The occupation of 8σ in HAlNH from density matrices under an energy cap

HAlNH is linear, in the order H–Al–N–H′ along z. It has Al–H = 1.56 Å, Al–N = 1.62 Å and N–H′ = 1.00 Å. Ĥ is the Coulomb Hamiltonian of 8 electrons (14 more are frozen) in 9 orbitals: 6σ² 7σ² 2π⁴ of Hartree–Fock (RHF) in cc-pVDZ, and the 5 virtual combinations closest to the STO-3G space. Its rounded integrals define a finite-basis problem, not the continuum one. Energies are in mEh, with totals counted from E(RHF) = −297.460 Eh. The Fock levels are 6σ −599 (46% on N), 7σ −518 (49% on H), 2π −333 (81% on N), 8σ 245 (59% on Al), 3π 259 (81% on Al), 9σ 617 (38% on H′) and 10σ 888 (43% on Al). Percentages are uncertified weights of orbitals on atoms and, below, of vectors in excitations i → a of the RHF determinant (only the largest are listed).

ψ is the lowest of 1436 ¹A₁ states (in C₂v), and A is the occupation of 8σ, the number of electrons in that orbital. Operators are projected on these states. Enclose ⟨A⟩ in ψ by semidefinite programs over the 570 elements of the one- and two-electron density matrices, given the electron number N, the spin S and an upper bound U on the energy. Bounds are rounded outwards. Widths are taken from the printed bounds; other table entries, intermediate steps and diagnostics use unrounded values.

The one-electron matrix of A has the rounded eigenvalues 0 (×8), 1. Filling the unrounded ones from either end with 4 pairs gives A₋ = 0 ≤ A ≤ A₊ = 2. Every state has ⟨O†O⟩ ≥ 0 for O ~ aa (D), a†a† (Q) and a†a (G), and ⟨O†O + OO†⟩ ≥ 0 for aaa (T1) and a†aa (T2). For O ~ a†a that keep its spin and spatial symmetry, the eigenstate ψ also obeys 12 Brillouin equations ⟨[Ĥ, O]⟩ = 0 (B) and, being the lowest, stability, ⟨[O†, [Ĥ, O]]⟩ ≥ 0 (St). So ⟨A⟩ lies between the extremes of A over all density matrices that pass these tests and have ⟨Ĥ⟩ ≤ U; no gap is needed. With U = −74.39, from full CI, verified dual solutions give these intervals, whose widths are in units of 0.0326, the distance from RHF's 0 to the uncertified true 0.0326:
conditions | largest block | seconds | energy ≥ | ⟨A⟩ | width
D and occupations ≤ 2 | 21 | 0.21 | −2936 | [A₋, A₊] | 61
DQ | 21 | 0.32 | −1130 | [A₋, 1.96] | 60
DQG | 33 | 0.92 | −88 | [0.00, 0.15] | 4.6
DQG + B | 33 | 0.73 | −88 | [0.00, 0.15] | 4.6
DQG + T1 + T2 | 245 | 25 | −74.75 | [0.024, 0.043] | 0.58
DQG + T1 + T2 + B | 245 | 24 | −74.75 | [0.025, 0.043] | 0.55

B removes under 3% of the DQG width. It cannot raise the energy bound, since the relaxed set is closed under orbital rotations. T1 and T2 take the distance from that bound to U from 13.61 to 0.36, for which a square-root law predicts a width of 0.15×√(0.36/13.61) ≈ 0.024; it is 0.019. Keeping occupations between 0 and 2, DQG + B gives [0.00, 0.27] without D, [0.00, 0.17] without Q and [A₋, 1.91] without G.

On states of this N and S, with the squares O†O sorted by O's spin, the DQG certificates read, with rounded multipliers, A − 0.00 ⪰ 0.000660(U − Ĥ) + squares, whose mean in ψ includes 34% from singlet G, 27% from triplet G and 21% from triplet D; and 0.15 − A ⪰ 0.00526(U − Ĥ) + squares, whose mean in ψ includes 45% from singlet G, 20% from singlet D and 17% from triplet G. DQG's extreme one-electron density matrices (uncertified) differ most in:
element | of A | at the minimum | in ψ | at the maximum
8σ | 1 | 0.005 | 0.033 | 0.142
7σ–8σ | 0 | 0.008 | 0.023 | 0.070
7σ | 0 | 1.988 | 1.970 | 1.927
2π (one orbital) | 0 | 1.958 | 1.959 | 1.915
The minimum has |⟨[Ĥ, O]⟩| = 24 for the rotation of 7σ into 8σ, and a violated doublet T2 condition, led by a†(3π) a(3π) a(2π). The maximum has |⟨[Ĥ, O]⟩| = 27 for the rotation of 7σ into 8σ, and a violated doublet T2 condition, led by a†(7σ) a(7σ) a(8σ).

Looser caps give these intervals, beside the extremes over genuine states under the same cap:
cap U | all ¹A₁ states (uncertified) | DQG | DQG + B | DQG + B + St
none | – | [A₋, A₊] | [A₋, A₊] | [A₋, 1.96]
0 (RHF) | [0.00, 0.30] | [A₋, 0.48] | [A₋, 0.47] | [A₋, 0.47]
−68.4 (CISD) | [0.007, 0.080] | [0.00, 0.18] | [0.00, 0.18] | [0.00, 0.18]
−74.39 (full CI) | [0.0312, 0.0340] | [0.00, 0.15] | [0.00, 0.15] | [0.00, 0.15]